Two-electron density-matrix bounds for singlet GeF⁻, (10e, 7o)

The bond length is set to 1.84 Å. H is the Coulomb Hamiltonian of 10 electrons in the 7 natural orbitals of a ¹A₁ CASSCF/cc-pVDZ solution, with 16 inner orbitals (9 a₁, 1 a₂, 3 b₁, 3 b₂) kept full. This finite model is defined by its integrals in double precision, and its lower bounds say nothing about the continuum.

Orbitals (C2v labels; main atomic weights):
1 (a₁): Ge 4sσ
2 (b₁), 3 (b₂): F 2pπ
4 (a₁): σ; F 2p 78%, Ge 4p 16%
5 (b₁), 6 (b₂): Ge 4pπ
7 (a₁): σ*; Ge 4p 54%, F 2p 10%, non-valence 28%

The determinant Φ with occupations |2222200⟩ lies at −2174.7289 hartree. E is H's lowest singlet eigenvalue, in millihartree (mEh) from there, and −E will be called the correlation energy. How closely does each positivity condition bound E, and what does it forbid?

Energy bounds are rounded outwards (lower ones down, upper ones up). The gaps and percentages that follow come from the printed numbers, and are rounded down where marked ≥.

⟨H⟩ is linear in the one- and two-electron density matrices (the moments), so its minimum under conditions that every state obeys is a lower bound, here certified in interval arithmetic. The minimizing moments are called the optimum. With annihilators a, occupations n = a†a and their total N, ⟨B†B⟩ ≥ 0 for any linear combination B of monomials aa (D), a†a† (Q) or a†a (G). For aaa (T1) or a†aa (T2), the three-electron terms cancel in ⟨B†B + BB†⟩ ≥ 0. The moments are spin-invariant, and obey the sum rules ⟨X(N − 10)⟩ = ⟨XS_z⟩ = 0 for X = 1 or a†a. So the 10 electrons form 15 singlet and 30 triplet pairs, and the 4 holes 3 and 3. The 209 distinct moments fill blocks of these sizes.
operators | A₁ | A₂ | B₁ | B₂
D, Q, spin 0 | 12 | 4 | 6 | 6
D, Q, spin 1 | 5 | 4 | 6 | 6
G, spin 0 | 17 | 8 | 12 | 12
G, spin 1 | 17 | 8 | 12 | 12
T1, spin 1/2 | 32 | 24 | 28 | 28
T1, spin 3/2 | 7 | 12 | 8 | 8
T2, spin 1/2 | 99 | 72 | 86 | 86
T2, spin 3/2 | 39 | 36 | 36 | 36

Full CI (60 ¹A₁ functions) gives a state Ψ with the leading weights |2222200⟩ 0.493, |2222020⟩ 0.493, |2220202⟩ 0.0042, |2220022⟩ 0.0042, |2211211⟩ 0.0022, |2121121⟩ 0.0022 and occupations 1.999, 1.997, 1.997, 1.978, 1.003, 1.003, 0.023. With such a weight, Φ may lie well above the Hartree–Fock determinant, which would make relative gaps look smaller. Another singlet has practically the same energy, so an optimum may resemble a mixture of states more than Ψ. Ψ proves E ≤ −44.6185 and is numerically exact, so a lower bound's gap to that is its own slack. Among cheaper upper bounds, CISD (22 functions) gives −36.8 and CISDT (42 functions) gives −38.5.

In the ladder, Pauli caps each spin orbital at one electron. An eigenvalue is the least value of a condition's mean square over B with coefficients of norm 1, and the last column has those below −10⁻⁵ of the next two conditions, at each optimum.
conditions | E ≥ | gap | gap over −E | seconds | eigenvalues
D | −9354 | 9309.3815 | 20864% | 0.07 | Q −4.0, G −20
D+Pauli | −6896 | 6851.3815 | 15355% | 0.05 | Q −1.0, G −6.7
DQ | −104.8 | 60.1815 | 135% | 0.08 | G −0.20, T1 −0.057
DG | −74.9 | 30.2815 | 68% | 0.1 | Q −0.19, T1 −0.19
DQG | −45.564 | 0.9455 | 2.1% | 0.2 | T1 −0.00087, T2 −0.0013
DQG+T1 | −45.288 | 0.6695 | 1.5% | 0.3 | T2 −0.00065
DQG+T2 | −44.6534 | 0.0349 | 0.078% | 1.1 | –
DQG+T1+T2 | −44.6534 | 0.0349 | 0.078% | 1.2 | –

D alone lets orbital 1 [Ge 4sσ] hold 4.79 electrons, and Pauli closes 26% of the D gap.

The D+Pauli optimum violates Q, for example on orbital 1 [Ge 4sσ]. For B = a†₁↑a†₁↓, B†B = (1−n₁↑)(1−n₁↓) = 1 − n₁↑ − n₁↓ + n₁↑n₁↓ has the rounded mean 0.000 in Ψ, but −0.956 in that optimum. In all, Q closes 99.1% of the D+Pauli gap. Imposing this inequality alone gives E ≥ −6587, or 4.6% of the gain from Q.

The DQ optimum violates G, for example on orbitals 2 [F 2pπ], 4 [σ], 5 [Ge 4pπ] and 7 [σ*]. Take B₁ = a†₇↓a₄↓, B₂ = a†₅↑a₂↑ and B₃ = a†₄↑a₇↑.
rounded mean of | Ψ | DQ
B₁†B₁ = n₄↓(1−n₇↓) = n₄↓ − n₄↓n₇↓ | 0.989 | 0.953
B₂†B₂ = n₂↑(1−n₅↑) = n₂↑ − n₂↑n₅↑ | 0.498 | 0.455
B₃†B₃ = (1−n₄↑)n₇↑ = n₇↑ − n₄↑n₇↑ | 0.011 | 0.040
B₁†B₂ = a†₄↓a₇↓a†₅↑a₂↑ = −a†₄↓a†₅↑a₇↓a₂↑ | 0.002 | 0.002
B₁†B₃ = a†₄↓a₇↓a†₄↑a₇↑ = a†₄↑a†₄↓a₇↓a₇↑ | −0.091 | −0.198
B₂†B₃ = a†₂↑a₅↑a†₄↑a₇↑ = a†₂↑a†₄↑a₇↑a₅↑ | −0.015 | −0.095
For B = B₁ + B₂ + 4B₃, the last column gives ⟨B†B⟩ = 0.953 + 0.455 + 16×0.040 + 2×0.002 − 8×0.198 − 8×0.095 = −0.292, against 0.819 in Ψ. In all, G closes 98% of the DQ gap. Imposing this 3×3 block alone gives E ≥ −101.7, or 5.2% of the gain from G. All of G on these 4 orbitals gives E ≥ −93.4, or 19% of that gain.

The DG optimum violates Q, for example on orbitals 1 [Ge 4sσ] and 5, 6 [Ge 4pπ]. Take B₁ = a†₆↑a†₆↓, B₂ = a†₅↑a†₅↓ and B₃ = a†₁↑a†₁↓.
rounded mean of | Ψ | DG
B₁†B₁ = (1−n₆↑)(1−n₆↓) = 1 − n₆↑ − n₆↓ + n₆↑n₆↓ | 0.497 | 0.222
B₂†B₂ = (1−n₅↑)(1−n₅↓) = 1 − n₅↑ − n₅↓ + n₅↑n₅↓ | 0.497 | 0.222
B₃†B₃ = (1−n₁↑)(1−n₁↓) = 1 − n₁↑ − n₁↓ + n₁↑n₁↓ | 0.000 | 0.021
B₁†B₂ = a₆↓a₆↑a†₅↑a†₅↓ = a†₅↑a†₅↓a₆↓a₆↑ | −0.497 | −0.229
B₁†B₃ = a₆↓a₆↑a†₁↑a†₁↓ = a†₁↑a†₁↓a₆↓a₆↑ | 0.000 | −0.113
B₂†B₃ = a₅↓a₅↑a†₁↑a†₁↓ = a†₁↑a†₁↓a₅↓a₅↑ | 0.000 | −0.113
For B = B₁ + B₂ + B₃, the last column gives ⟨B†B⟩ = 0.222 + 0.222 + 0.021 − 2×0.229 − 2×0.113 − 2×0.113 = −0.445, against 0.000 in Ψ. In all, Q closes 97% of the DG gap. Imposing this 3×3 block alone gives E ≥ −61.30, or 46% of the gain from Q. All of Q on these 3 orbitals gives E ≥ −61.03, or 47% of that gain.

The DQG optimum violates T1, for example on orbitals 1 [Ge 4sσ], 4 [σ] and 7 [σ*]. Take B₁ = a₇↑a₁↓a₁↑ and B₂ = a₇↑a₄↓a₄↑ (braces are anticommutators).
rounded mean of | Ψ | DQG
{B₁†, B₁} = n₁↑n₁↓n₇↑ + (1−n₁↑)(1−n₁↓)(1−n₇↑) = 1 − n₁↑ − n₁↓ − n₇↑ + n₁↑n₁↓ + n₁↑n₇↑ + n₁↓n₇↑ | 0.01101 | 0.01076
{B₂†, B₂} = n₄↑n₄↓n₇↑ + (1−n₄↑)(1−n₄↓)(1−n₇↑) | 0.00058 | 0.00037
{B₁†, B₂} = [n₇↑ + (1−n₇↑)]a†₁↑a†₁↓a₄↓a₄↑ = a†₁↑a†₁↓a₄↓a₄↑ | 0.00143 | 0.00237
In the last column the cross term's size exceeds the Cauchy–Schwarz limit √(0.01076×0.00037) = 0.00200. For B = B₁ − 4B₂, ⟨B†B + BB†⟩ = 0.01076 + 16×0.00037 − 8×0.00237 = −0.00228, against 0.00885 in Ψ. In all, T1 closes 29% of the DQG gap. Imposing this 2×2 block alone gives E ≥ −45.553, or 4.0% of the gain from T1. All of T1 on these 3 orbitals gives E ≥ −45.490, or 27% of that gain.

The DQG optimum violates T2, for example on orbitals 4 [σ] and 7 [σ*]. For B = a†₇↓a₇↑a₄↑, {B†, B} = n₄↑n₇↑(1−n₇↓) + (1−n₄↑)(1−n₇↑)n₇↓ = n₇↓ + n₄↑n₇↑ − n₄↑n₇↓ − n₇↑n₇↓ has the mean 0.0002 in Ψ, but −0.0002 in that optimum. In all, T2 closes 96% of the DQG gap. Imposing this inequality alone gives E ≥ −45.521, or 4.7% of the gain from T2. All of T2 on these 2 orbitals gives E ≥ −45.520, or 4.8% of that gain.

The DQG+T1 optimum violates T2, for example on orbitals 1 [Ge 4sσ], 4 [σ] and 7 [σ*]. Take B₁ = a†₇↓a₇↑a₁↑ and B₂ = a†₇↓a₇↑a₄↑.
rounded mean of | Ψ | DQG+T1
{B₁†, B₁} = n₁↑n₇↑(1−n₇↓) + (1−n₁↑)(1−n₇↑)n₇↓ = n₇↓ + n₁↑n₇↑ − n₁↑n₇↓ − n₇↑n₇↓ | 0.00226 | 0.00202
{B₂†, B₂} = n₄↑n₇↑(1−n₇↓) + (1−n₄↑)(1−n₇↑)n₇↓ | 0.00016 | −0.00005
{B₁†, B₂} = [n₇↑(1−n₇↓) − (1−n₇↑)n₇↓]a†₁↑a₄↑ = (n₇↑ − n₇↓)a†₁↑a₄↑ | 0.00048 | 0.00053
The last column's −0.00005 for B₂ is already impossible, and the cross term makes it worse. For B = B₁ − 3B₂, ⟨B†B + BB†⟩ = 0.00202 − 9×0.00005 − 6×0.00053 = −0.00161, against 0.00082 in Ψ. In all, T2 closes 95% of the DQG+T1 gap. Imposing this 2×2 block alone gives E ≥ −45.208, or 13% of the gain from T2. All of T2 on these 3 orbitals gives E ≥ −45.197, or 14% of that gain.

The optima's moments, here and above, are uncertified. In this selection, n with no arrow counts both spins.
rounded mean of | Ψ | DQG+T1+T2 | DQG+T1 | DQG | DQ
n₁ | 1.999 | 1.999 | 1.998 | 1.998 | 1.984
n₂, n₃ | 1.997 | 1.997 | 1.996 | 1.996 | 1.912
n₄ | 1.978 | 1.978 | 1.978 | 1.978 | 1.919
n₅, n₆ | 1.003 | 1.003 | 1.004 | 1.004 | 1.090
n₇ | 0.023 | 0.023 | 0.023 | 0.023 | 0.094
a†₆↑a†₆↓a₅↓a₅↑ | −0.497 | −0.249 | −0.247 | −0.246 | −0.204
a†₇↑a†₇↓a₄↓a₄↑ | −0.091 | −0.091 | −0.092 | −0.091 | −0.198
a†₇↑a†₇↓a₁↓a₁↑ | −0.016 | −0.016 | −0.022 | −0.027 | −0.051

So −44.6534 ≤ E ≤ −44.6185. CISD provably holds at least 36.8/45.564 ≥ 80.7% of the correlation energy by DQG, and 36.8/44.6534 ≥ 82.4% by DQG+T1+T2.